Lehmann's bounds on two ¹Σ⁺ levels of BHe⁵⁺ at R = 0.8 bohr

Two electrons move in the continuum around fixed nuclei: B and He are a distance R apart, where R = 0.8. In atomic units Ĥ = h₁ + h₂ + 1/r₁₂, with h = −∇²/2 − 5/r_B − 2/r_He. Energies omit the nuclear repulsion, 10/0.8 = 12.5. The point group is C∞v, of whose rotations about the z axis only multiples of 45° are used to sort the states. In the sector ¹Σ⁺ (totally symmetric), the levels are E₀ ≤ E₁ ≤ …, with each multiplet counted once. Enclose the lowest few together.

Energy bounds are rounded outwards (lower ones and ρ down, upper ones up), and certified gaps are rounded up. The height above E₀ and its percentage come from the printed bounds.

The states of h below −1.21 are counted by the eigenvalues above 1 of its Birman–Schwinger kernel. Expanding that in 1300 Sturmians, with a bound on the rest, shows that eigenvalue number 31 is at most 0.936, so there are only 30: 10×σ + 6×π + 3×δ + φ. Gaussian orbitals |i⟩ approximate those, and 7×σ + 3×π + δ more allow for correlation. Bounds on their residuals prove h ≥ Σ eᵢ|i⟩⟨i| − 1.21(1 − P), where P projects on all 45. These are the main ones used below, with their radius about the centre of charge, their mean inverse distance from each kind of centre (which shows where they sit) and their e:

orbital | √⟨r²⟩ | ⟨1/r_B⟩ | ⟨1/r_He⟩ | e
1σ | 0.404 | 4.97 | 1.30 | −15.045
2σ | 0.772 | 1.53 | 2.55 | −7.050
3σ | 1.23 | 1.35 | 0.75 | −4.539
4σ | 1.4 | 0.94 | 1.03 | −3.026
5σ | 1.9 | 0.72 | 0.90 | −2.886
6σ | 2.5 | 0.64 | 0.44 | −2.205
7σ | 3.0 | 0.50 | 0.54 | −1.658

Without repulsion a configuration has its bare energy, the sum of its e. A state with an electron outside P is only known to lie above −15.045 − 1.21 = −16.255, a ceiling on every bound from these orbitals. Bazley's projection restores part of the repulsion: by Cauchy–Schwarz, 1/r₁₂ is at least the operator that is (Q r₁₂ Q)⁻¹ on a set Q of configurations and 0 elsewhere, so that replacement lowers every level.

Alone in Q, a configuration is lifted by 1/⟨r₁₂⟩, which is less than its true ⟨1/r₁₂⟩, while the others stay at their bare energies. The lowest few are:

sector | configuration | bare | ⟨r₁₂⟩ | bare + 1/⟨r₁₂⟩ | ⟨1/r₁₂⟩
¹Σ⁺ | (1σ)² | −15.045 − 15.045 = −30.090 | 0.4413 | −27.82 | 3.10
¹Σ⁺ | 1σ 2σ | −15.045 − 7.050 = −22.095 | 0.8614 | −20.93 | 1.55
¹Σ⁺ | 1σ 3σ | −15.045 − 4.539 = −19.584 | 1.089 | −18.67 | 1.29
¹Σ⁺ | 1σ 4σ | −15.045 − 3.026 = −18.071 | 1.394 | −17.35 | 0.947
¹Σ⁺ | 1σ 5σ | −15.045 − 2.886 = −17.931 | 1.842 | −17.39 | 0.705
¹Σ⁺ | 1σ 6σ | −15.045 − 2.205 = −17.250 | 2.283 | −16.81 | 0.622
¹Σ⁺ | 1σ 7σ | −15.045 − 1.658 = −16.703 | 2.807 | −16.35 | 0.502

That projection supplies a ρ ≤ Eₙ. Take the lowest n Ritz functions ψ of K correlated Gaussians, with upper bounds λ and residuals r = (Ĥ − λ)ψ. If their matrix of (Ĥ − x)(Ĥ − ρ) has k negative eigenvalues, then at least k levels lie between x and ρ, so Eₙ₋ₖ > x. That is Lehmann's bound. Even with half its kinetic energy, h is certified to stay above −29. So with T the electrons' kinetic energy and any s > 0, Ĥ + c ≥ (T + s)/2 for c = 58 + s/2. Dividing the product by Ĥ + c gives a weighted bound, in which (ρ + c)μ takes the place of ‖r‖² when x is near λ, for a certified μ ≥ 2⟨r|(T + s)⁻¹|r⟩. For comparison, "one by one" estimates the gap from applying that to single functions from the top down, each taking as its ρ the better of the result for the level above and Bazley's bound on it.

¹Σ⁺ has 17·18/2 (σ⊗σ) + 9·10/2 (π⊗π) + 4·5/2 (δ⊗δ) + 1·2/2 (φ⊗φ) = 209 configurations. With Q made from the lowest orbitals:

orbitals | size of Q | E₀ ≥ | E₁ ≥ | E₂ ≥
1 | 1 | −27.825 | −22.095 | −19.584
2 | 3 | −27.777 | −20.890 | −19.584
4 | 4 | −27.769 | −20.888 | −19.584
5 | 7 | −27.722 | −20.884 | −18.624
7 | 16 | −27.710 | −20.839 | −18.619
13 | 22 | −27.706 | −20.837 | −18.617
17 | 52 | −27.689 | −20.822 | −18.579
30 | 83 | −27.682 | −20.821 | −18.568
37 | 134 | −27.608 | −20.763 | −18.510
45 | 209 | −27.335 | −20.667 | −18.440

Take n = 2, ρ = −18.44, s = 20 and c = 68. In brackets is each Ritz value's gap to its weighted lower bound, with both rounded outwards:

K | λ₀ | λ₁ | seconds
8 | −26.967 (2.378) | −20.365 (7.519) | 0.2
16 | −27.119 (0.356) | −20.563 (1.961) | 0.4
32 | −27.143 (0.046) | −20.601 (0.509) | 0.8
64 | −27.1459 (0.0064) | −20.611 (0.040) | 2.3
128 | −27.14638 (0.00048) | −20.6118 (0.0036) | 6.2
256 | −27.146412 (0.000054) | −20.61187 (0.00051) | 22

At K = 256, the certified gaps compare with the estimates from the matrix's diagonal alone:

level | ‖r‖²/(ρ − λ) | unweighted gap | μ(ρ + c)/(ρ − λ) | weighted gap | one by one
E₀ | 3.31/8.706412 ≈ 0.38 | 0.39 | 9.19×10⁻⁶·49.56/8.706412 ≈ 5.2×10⁻⁵ | 0.000054 | 6.7×10⁻⁵
E₁ | 2.80/2.17187 ≈ 1.3 | 1.3 | 2.21×10⁻⁵·49.56/2.17187 ≈ 0.00050 | 0.00051 | 0.00050

level | leading configurations (uncertified) | best enclosure | height above E₀
E₀ | (1σ)² 98% | [−27.146466, −27.146412] | —
E₁ | 1σ 2σ 97% | [−20.61238, −20.61187] | [6.534032, 6.534596] (±0.0043%)